Which of these steps are valid? Checking proposed lower bounds for the ³S° energy of Ni²²⁺

In Ni²²⁺, N = 6 electrons move around a fixed nucleus of charge Z = 28. In atomic units their nonrelativistic Hamiltonian is H = Σ h_i + Σ 1/r_ij, with h = −½∇² − Z/r and the second sum over the 15 pairs. We bound E, the lowest energy with total spin S = 1, orbital angular momentum L = 0 and odd parity, in the continuum and not just in a basis set. H conserves those and the z components of S and L, so we fix them all. States and levels of H always mean those of this sector. Working is shown rounded, but the final bounds have been verified in interval arithmetic from the exact integrals. Bounds on E are rounded outwards, and other bounds may be too. Some working uses unrounded values, so its last digits may not match, and a number printed as zero may only be small.

Shells and pairs
The levels of h are −Z²/2n², which is −392 for the K shell (1s) and −98 for the L shell (2s and 2p). Call everything orthogonal to them external, or X. There h ≥ −Z²/18 = −43.6. The lowest occupation of the shells is K²L⁴, with a one-electron energy of −(3/2)Z² = −1176. Its only ³S° term comes from the configuration 1s² 2s 2p³. Call it Φ. Here are the hydrogenic pair states, with the mean number of pairs that Φ has in each.
pair | number | ⟨r₁₂⟩ | ⟨1/r₁₂⟩
1s² ¹S | 1 | 0.07812 | 17.50
1s2s ¹S | 1/2 | 0.2204 | 6.491
1s2s ³S | 3/2 | 0.2236 | 5.262
1s2p ¹P° | 3/2 | 0.1824 | 7.276
1s2p ³P° | 9/2 | 0.1922 | 6.320
2s² ¹S | 0 | 0.3023 | 4.211
2s2p ¹P° | 2 | 0.2402 | 5.359
2s2p ³P° | 1 | 0.3181 | 3.719
2p² ¹S | 0 | 0.2440 | 6.070
2p² ³P | 3 | 0.2578 | 4.594
2p² ¹D | 0 | 0.2523 | 5.184
The pairs 2s² ¹S and 2p² ¹S have the same symmetry. The element between them is 0.06742 for r₁₂.

The upper bound
Summed over the pairs, the repulsion is 17.50 + (1/2)·6.491 + (3/2)·5.262 + (3/2)·7.276 + (9/2)·6.320 + 2·5.359 + 3.719 + 3·4.594 = 96.2, so the hydrogenic state has the energy −1079.8. With Z − q in place of Z in its orbitals, it has −(3/2)(Z² − q²) + 3.436(Z − q). That is least at q = 1.15, and gives E ≤ −1081.7. Hydrogenic orbitals with the separate charges 27.6 for 1s, 26.3 for 2s and 25.4 for 2p, made orthogonal in order of n, give E ≤ −1083.0.

A valid lower bound to start from
Bazley's inequality says that 1/r₁₂ ≥ Π(Π r₁₂ Π)⁻¹Π for any projector Π on pair states. For each pair we may choose Π according to where the other electrons are, since that commutes with everything that acts on the pair. Take Π to project on the KK, KL or LL pair states, whichever makes the number of K electrons 2. The resulting Hamiltonian conserves the occupation of the shells. With two K electrons, each pair within the K and L shells keeps a repulsion of 1/⟨r₁₂⟩. The exception is 2s² ¹S with 2p² ¹S, whose 2 × 2 matrix has to be inverted. That gives them 3.525 and 4.367, with −0.9739 between them. All other pairs keep nothing.

Φ keeps a repulsion of 12.80 + (1/2)·4.538 + (3/2)·4.472 + (3/2)·5.481 + (9/2)·5.203 + 2·4.163 + 3.144 + 3·3.879 = 76.5, which gives an energy of −1099.5. Each other occupation that occurs in the sector has a floor under its energy.
occupation | one-electron energy ≥ | lowest term | repulsion kept | floor
K²L³X | −1121.6 | 1s² 2s² 2p with 1s² 2p³ ²P° | 51.5 | −1070.1
K²L²X² | −1067.1 | 1s² 2s² with 1s² 2p² ¹S | 34.1 | −1033.1
Of the remaining occupations that symmetry doesn't rule out, K²LX³ has the lowest floor, −990.9.
So −1099.5 ≤ E ≤ −1083.0. Here, as exercises, are some proposals for other steps that a proof might take. We set them knowing the answers, and any of them may be wrong on purpose. An operator inequality has to hold in every state, so one test function can refute it, but only an argument can confirm it.

Proposal 1
Pay for the singularity with Hardy's inequality. For triplet pairs such as 2s2p ³P°, use −½∇₁² − ½∇₂² ≥ 2/r₁₂².
Check: The pair's kinetic energy is that of its centre of mass, which can be as small as we like, plus −∇² in the relative position. A triplet's relative motion has odd angular momentum, at least l = 1. Writing its radial function as y(log r)/√r turns ⟨−∇² − c/r²⟩ into ∫[y′² + ((l + ½)² − c)y²], and y can vary as slowly as we like. So the limit is c = 2.25, and the step is valid. That pair state alone wouldn't have told us, as its two sides are 196 and 35.5.

Proposal 2
Let the pair state ψ = 2p² ³P keep more, at the price of an attraction in every other pair state: 1/r₁₂ ≥ 3.95|ψ⟩⟨ψ| − κ(1 − |ψ⟩⟨ψ|), with κ = 2.
Check: This gives up 4.594 − 3.95 = 0.644 in ψ. Test it on f = [1 + c(r₁₂ − ⟨r₁₂⟩)]ψ, which keeps the electrons further apart and has ⟨ψ|f⟩ = 1. With u = ⟨r₁₂⟩⟨1/r₁₂⟩ − 1 = 0.184, its repulsion is ⟨1/r₁₂⟩ − 2cu + c²u⟨r₁₂⟩, and its weight outside ψ is c² times the variance of r₁₂, which is 0.0101. At the worst c, 2.72, we find that ψ must give up at least 0.184²/(0.184·0.258 + 2·0.0101) = 0.502. The step passes that test, but a test is no proof. For a sufficient condition, the Schur complement shows that it is enough to give up 1/(1/Δ + κ/σ²), where Δ = ⟨1/r₁₂⟩ − 1/⟨r₁₂⟩ = 0.715 and σ² = 5.03 is the variance of 1/r₁₂. That comes to 0.557, so the step is valid.

Proposal 3
Sharpen Bazley's inequality for the KL and LL pairs of Φ, by letting a pair that leaves its shells attract with strength κ = 4.1. Those pairs now lose Δ = 15.0 of their repulsion, and the parts of ψ/r₁₂ that leave their shells have a total squared norm of σ² = 196. The Schur complement cuts the loss to 1/(1/Δ + κ/σ²) = 11.4. Since −1070.1 − κ is still high enough, E ≥ −1096.0.
Check: The inequality for each pair is right. But a state pays κ once for every pair whose removal leaves the same shells as removing one of those pairs from K²L⁴. The lowest floor after paying is that of K²L³X, which has five such pairs, and falls to −1070.1 − 5·4.1 = −1090.6. That is still above the claim, so the result is valid, though its reason was incomplete.

Proposal 4
Keep part of the repulsion in all the other pair states too. With ψ = 1s2s ³S, V = 1/r₁₂ and Q = 1 − |ψ⟩⟨ψ|, use V ≥ 4.16|ψ⟩⟨ψ| + 0.4QVQ.
Check: Bazley's loss Δ = 5.262 − 1/0.2236 = 0.790 is a Schur complement: it is what the coupling QVψ costs when all of QVQ is there to resist it. With only 0.6 of QVQ left, the cost is Δ/0.6 = 1.32, and it is reached by f = [1 + c(r₁₂ − ⟨r₁₂⟩)]ψ with c = 1/(0.6⟨r₁₂⟩) = 7.45. So ψ can keep up to 3.945, and the step is false.

Proposal 5
Replace the repulsion by a simpler function, with 1/r₁₂ ≥ 6.5 − 36r₁₂².
Check: The function 1/r + 36r² is least where r³ = 1/(2·36), or r = 0.240, and there it is 3/2r = 6.24. That has to be at least 6.5, so the step is false. Summed over the pairs of Φ, the right side has the mean 15·6.5 − 36·0.861 = 66.5, against the 76.5 that Bazley's inequality keeps.

Proposal 6
The same floors, taken over all terms, show that the ground-state energy of Ni²³⁺ is at least −1026.6. Another electron only adds repulsion, so E is at least that too.
Check: It adds attraction as well. Our trial state has −1083.0, which is lower, so the step is false. For ground states the inequality runs the other way, since the new electron can go to infinity.